Bose–Hubbard model on the hyperkagome lattice at fixed chemical potential: moment bootstrap

Each site of the infinite hyperkagome lattice (corner-sharing triangles in three dimensions) holds any number of bosons, n = b†b. A site has 4 neighbours.
H = −Σ_⟨ij⟩ (b_i†b_j + h.c.) + 8 Σ n_i(n_i − 1) − 6 Σ n_i.
Bound e, the lowest energy per site over all particle numbers.

Bounds and proved ranges are rounded outwards (lower ends down, upper ends up). Gaps come from the rounded bounds.

For a first lower bound, dropping (b_i − b_j)†(b_i − b_j) ≥ 0 from every bond leaves 8n(n − 1) − 10n on each site. For n = 0, 1, 2, … this convex function starts 0, −10, −4, 18, so e ≥ −10.

Trial states give the upper bounds −6.331 from a mean-field product with ⟨n⟩ = 1.00 and |⟨b⟩| = 0.67; −6.445 from a product of clusters of 3 sites. A pair gas starts from n = 1 everywhere, with energy −6. Exciting a bond to the normalized first-order correction to its two sites costs Δ = 16, with matrix element τ = 2. Let ψ be the square root of a distribution that excites disjoint bonds with weight y² each, y = 0.11. As ψ ≥ 0 and no off-diagonal element of H is positive, other hops can be dropped, and a bond that is excited with probability w adds at most w(Δ − 2τ/y). The monomer–dimer recursion gives w ≥ 0.01116. With 2 bonds per site that adds at most −0.454, so e ≤ −6.454.

The bootstrap works with the moments of a large periodic lattice's ground state, which stays a ground state when averaged over the space group, complex conjugation and the global phase. Let 1 be a neighbour of site 0, and average over the choices. Then
e = −6⟨n⟩ + 8⟨b†²b²⟩ − 4⟨b₀†b₁⟩.
Minimizing this under constraints that the ground state obeys gives a lower bound. For any operators O, the matrix ⟨O†O′⟩ is positive (positivity), and ⟨[H, O]⟩ = 0 (stationarity). As no O can lower the energy, the matrix G(O, O′) = ½⟨O†[H, O′] + O′†[H, O]⟩ is positive too (stability). For example,
G(b, b) = 6⟨n⟩ − 16⟨b†²b²⟩ + 4⟨b₀†b₁⟩
G(b†, b†) = −6 + 26⟨n⟩ + 16⟨b†²b²⟩ − 4⟨b₀†b₁⟩
G(n, n) = 4⟨b₀†b₁⟩
G(b², b²) = −4⟨b†²b²⟩ − 32⟨b†³b³⟩ + 8⟨b₀†²b₀b₁⟩
G(b†b², b†b²) = −10⟨b†²b²⟩ − 42⟨b†³b³⟩ − 16⟨b†⁴b⁴⟩ + 8⟨b₀†²b₀b₁⟩ + 4⟨b₀†³b₀²b₁⟩
G(b†², b†²) = 8 + 208⟨n⟩ + 196⟨b†²b²⟩ + 32⟨b†³b³⟩ − 16⟨b₀†b₁⟩ − 8⟨b₀†²b₀b₁⟩
G(b, b†b²) = −10⟨b†²b²⟩ − 16⟨b†³b³⟩ + 4⟨b₀†²b₀b₁⟩

The first rung is positivity for the operators 1, b₀², b₀³, and b, b† and n on site 0 and its 4 neighbours. Later rungs add stationarity and stability, which grow with the moments in use, and these groups of operators with their adjoints (not counting any that the first rung has):
hops (8 operators): b_i†b_j, n_j on bonds at site 0
far (48 operators): b within three steps
two-step (28 operators): b_i†b_k for two-step paths that contain site 0, other than the hops
cubics (42 operators): b_i, n_i b_i, n_i b_j, b_i†b_j² on the hops' bonds
pairs (17 operators): b_i², b_i b_j there
quartics (25 operators): b_i†²b_i², b_i†²b_i b_j, n_i n_j there
integers: ⟨O†(n₀ − m)(n₀ − m − 1)O′⟩ is positive, for m = 0…3 and O of degree 2 or less
Each dual certificate is checked in interval arithmetic. Its residual is controlled by a priori bounds ⟨b†ᵏbᵏ⟩ ≤ 1.7, 1.1, 0.41, 0.25, … for k = 1, 2, …, which follow from G(bᵏ, bᵏ) ≥ 0.

Each row keeps the earlier constraints. Where there was a choice, the first column shows the gap that each candidate would leave, and the best was taken. Gaps to −6.454 are relative to the size of the best trial state's retained hopping energy, which is 0.812.
gap if added | added | moments | largest matrix | e ≥ | gap | seconds (other candidates excluded)
– | first rung | 9 | 6 | −10.126 | 452% | 0.02
– | stationarity and stability | 15 | 6 | −10.126 | 452% | 0.02
hops 92%, far 452%, two-step 178%, cubics 98%, pairs 452%, quartics 365%, integers 437% | hops | 58 | 14 | −7.202 | 92% | 0.06
far 92%, two-step 77%, cubics 72%, pairs 81%, quartics 66%, integers 92% | quartics | 154 | 39 | −6.990 | 66% | 0.1
far 66%, two-step 55%, cubics 59%, pairs 65%, integers 61% | two-step | 370 | 67 | −6.903 | 55% | 0.4
far 55%, cubics 47%, pairs 51%, integers 50% | cubics | 511 | 67 | −6.834 | 47% | 1
far 39%, pairs 46%, integers 46% | far | 1022 | 67 | −6.767 | 39% | 5
pairs 37%, integers 37% | integers | 1035 | 67 | −6.754 | 37% | 5
– | pairs | 1035 | 67 | −6.754 | 37% | 6
The last rung has 125 stationarity equations. Its gap is 73% without stability, 49% without cubics, 48% without hops, 46% without quartics, 46% without far, 42% without two-step and still 37% without any one of stationarity, integers or pairs.

Some optimal moments of the first and last rungs follow. They are uncertified, and quantities at an optimum use their unrounded values. Extremizing a moment on the last rung, with the energy held below the best trial state's, proves a range for it. A dash marks a first-rung moment that isn't in e, or a range that wasn't calculated.
moment | first rung | last rung | proved range
⟨n⟩ | 1.12 | 1.01 | 0.91 to 1.08
⟨b†²b²⟩ | 0.14 | 0.16 | 0.04 to 0.27
⟨b₀†b₁⟩ | 1.12 | 0.49 | 0.21 to 0.61
⟨n₀n₁⟩ | – | 0.995 | –
⟨b†³b³⟩ | – | 0.006 | –
At the last optimum, G(b, b†b²)² ≤ G(b, b) G(b†b², b†b²) reads 0.531² ≤ 5.47 × 0.553. The bounds leave open whether the density is exactly 1. In all, −6.754 ≤ e ≤ −6.454. Fitted to the last rung's moments, the operator A ≈ b₀ + 4.31n₀b₀ − 0.6 Σ_j b_j + 0.043n₀ Σ_j b_j − 0.48 Σ_j n_j b_j has ⟨A†A⟩ = 0.0097 before rounding, against 1.0 for its first term alone, so its square is a nearly tight constraint.

With stationarity, stability, hops, quartics and two-step added, at other chemical potentials:
coefficient of Σ n | e ≥ | trial state's e | ⟨n⟩
2 | −0.51 | −0.37 | 0.21 to 0.55
−2 | −3.17 | −2.77 | 0.58 to 1.00
−10 | −11.20 | −10.79 | 0.97 to 1.41
−14 | −16.66 | −16.13 | 1.24 to 1.72